Effective mass along ∇z from the ground state's density, in an orthorhombic lattice with space group Pnma

In the infinite continuum, H = −∇² + (∇²√ρ)/√ρ has ground state √ρ, where

ρ = 1 + 0.6 C₁ − 0.35 C₂ − 0.5 C₃
C₁ = cos x cos z
C₂ = sin y sin z
C₃ = sin x sin y cos z

The coordinates are the phases of the reciprocal basis vectors, in which ∇² = ∂x² + 1.5∂y² + 0.5∂z². For small k along ∇z the lowest band is φ|k|². Bound φ = m/m*, which is also a mean-field condensate's superfluid fraction at this density.

Bounds are rounded outwards (lower ones down, upper ones up). Percentages come from the printed numbers.

For periodic u, the state √ρ exp(iκ(z + u)) has energy κ²J, where J = ⟨ρ|∇(z + u)|²⟩ is a mean over the cell. The best u is exact to order κ², so φ = min J/0.5. Subdividing the cell proves 0.14 ≤ ρ ≤ 1.86, so φ ≥ 0.14. By Cauchy–Schwarz, any conserved current also gives a lower bound. A uniform one gives φ ≥ 1/⟨1/ρ⟩ ≥ 0.80, and straight streamlines (Leggett) the mean of each line's harmonic mean, φ ≥ 0.82. At fixed z, ρ averages to 1, so no u(z) improves on φ ≤ 1.

Any u has a residual r = ∇·ρ∇(z + u), and correcting it would lower J by exactly ⟨r (−∇·ρ∇)⁻¹ r⟩. Replacing ρ there by its extremes puts the minimum between J − R/0.14 and J − R/1.86, where R = ⟨r (−∇²)⁻¹ r⟩. These 14 waves are needed, with −∇²f = tf:

wave | t | mean square
f₁ = cos x sin z | 1.5 | 1/4
f₂ = sin y cos z | 2 | 1/4
f₃ = sin x sin y sin z | 3 | 1/8
f₄ = sin x | 1 | 1/2
f₅ = sin 2z | 2 | 1/2
f₆ = cos x sin y | 2.5 | 1/4
f₇ = sin x cos 2z | 3 | 1/4
f₈ = cos x sin y cos 2z | 4.5 | 1/8
f₉ = cos 2x sin 2z | 6 | 1/4
f₁₀ = sin x cos 2y | 7 | 1/4
f₁₁ = sin 2x sin y sin 2z | 7.5 | 1/8
f₁₂ = cos 2y sin 2z | 8 | 1/4
f₁₃ = sin x cos 2y cos 2z | 9 | 1/8
f₁₄ = cos 2x cos 2y sin 2z | 12 | 1/8

∇z·∇C₁ = −0.5 f₁, ∇z·∇C₂ = 0.5 f₂ and ∇z·∇C₃ = −0.5 f₃. So u = 0 has r = −0.3 f₁ − 0.175 f₂ + 0.25 f₃ and R = 0.3²×(1/4)/1.5 + 0.175²×(1/4)/2 + 0.25²×(1/8)/3 ≈ 0.02143, giving 0.693 ≤ φ ≤ 0.977, which gains nothing from below. Next vary u in f₁, f₂ and f₃.

−∇·(C₁∇f₁) = (1/4) f₅ + (3/4) f₉
−∇·(C₂∇f₁) = (1/2) f₆ − f₈
−∇·(C₃∇f₁) = (3/4) f₁₁
−∇·(C₁∇f₂) = (3/4) f₆ + (5/4) f₈
−∇·(C₂∇f₂) = (1/4) f₅ − f₁₂
−∇·(C₃∇f₂) = (1/4) f₇ − (3/4) f₁₀ − f₁₃
−∇·(C₁∇f₃) = (9/8) f₁₁
−∇·(C₂∇f₃) = (1/4) f₄ − (1/2) f₇ − f₁₀ + (5/4) f₁₃
−∇·(C₃∇f₃) = (1/8) f₅ − (3/8) f₉ − (1/2) f₁₂ + (3/4) f₁₄

With coefficients c₁, c₂ and c₃, J = 0.5 + 0.15 c₁ + 0.0875 c₂ − 0.0625 c₃ + 0.375 c₁² + 0.5 c₂² + 0.375 c₃². Near its minimum, u = −0.2 f₁ − 0.09 f₂ + 0.08 f₃ has J ≈ 0.47858 and
r = 0.005 f₂ + 0.01 f₃ + 0.007 f₄ + 0.027125 f₅ + 0.0055 f₆ − 0.02525 f₇ + 0.1375 f₈ + 0.075 f₉ + 0.00575 f₁₀ − 0.129 f₁₁ + 0.0115 f₁₂ + 0.08 f₁₃ + 0.03 f₁₄.
Then R ≈ 0.001412 (its largest parts being 37% from f₈, 20% from f₁₁ and 17% from f₉), so 0.936 ≤ φ ≤ 0.956. The best u has the symmetry of ∇z·∇ρ, and all such waves up to a cutoff give:

symmetrized waves in u | J/0.5 ≤ | φ ≥ | φ ≤ | width/(1 − φ) | time
7 with t ≤ 3 | 0.957 | 0.939 | 0.956 | 37% | 1 ms
17 with t ≤ 7.5 | 0.9543 | 0.9510 | 0.9540 | 6.5% | 1 ms
40 with t ≤ 14 | 0.95379 | 0.95295 | 0.95373 | 1.7% | 1 ms
88 with t ≤ 25 | 0.953633 | 0.953577 | 0.953629 | 0.11% | 2 ms
194 with t ≤ 42 | 0.9536214 | 0.9536163 | 0.9536210 | 0.010% | 4 ms
427 with t ≤ 74 | 0.95362019 | 0.95361998 | 0.95362017 | 0.00041% | 11 ms

So 1.04863553 ≤ m*/m ≤ 1.04863575. Second order in ρ − 1 gives 1 − 0.02143/0.5, which is provably too high, by about 7.6% of 1 − φ. Along ∇x, φ lies in [0.9215, 0.9216], so that direction is heavier. Along ∇y, φ lies in [0.9574, 0.9575], so that direction is lighter.

Changing the modulation gives:

ρ | second order | certified φ
1 + 0.3 C₁ − 0.175 C₂ − 0.25 C₃ | 0.9893 | [0.9890, 0.9891]
1 − 0.35 C₂ − 0.5 C₃ | 0.9871 | [0.9867, 0.9868]
1 + 0.6 C₁ − 0.5 C₃ | 0.9648 | [0.9627, 0.9628]
1 + 0.6 C₁ − 0.35 C₂ | 0.9623 | [0.9599, 0.9600]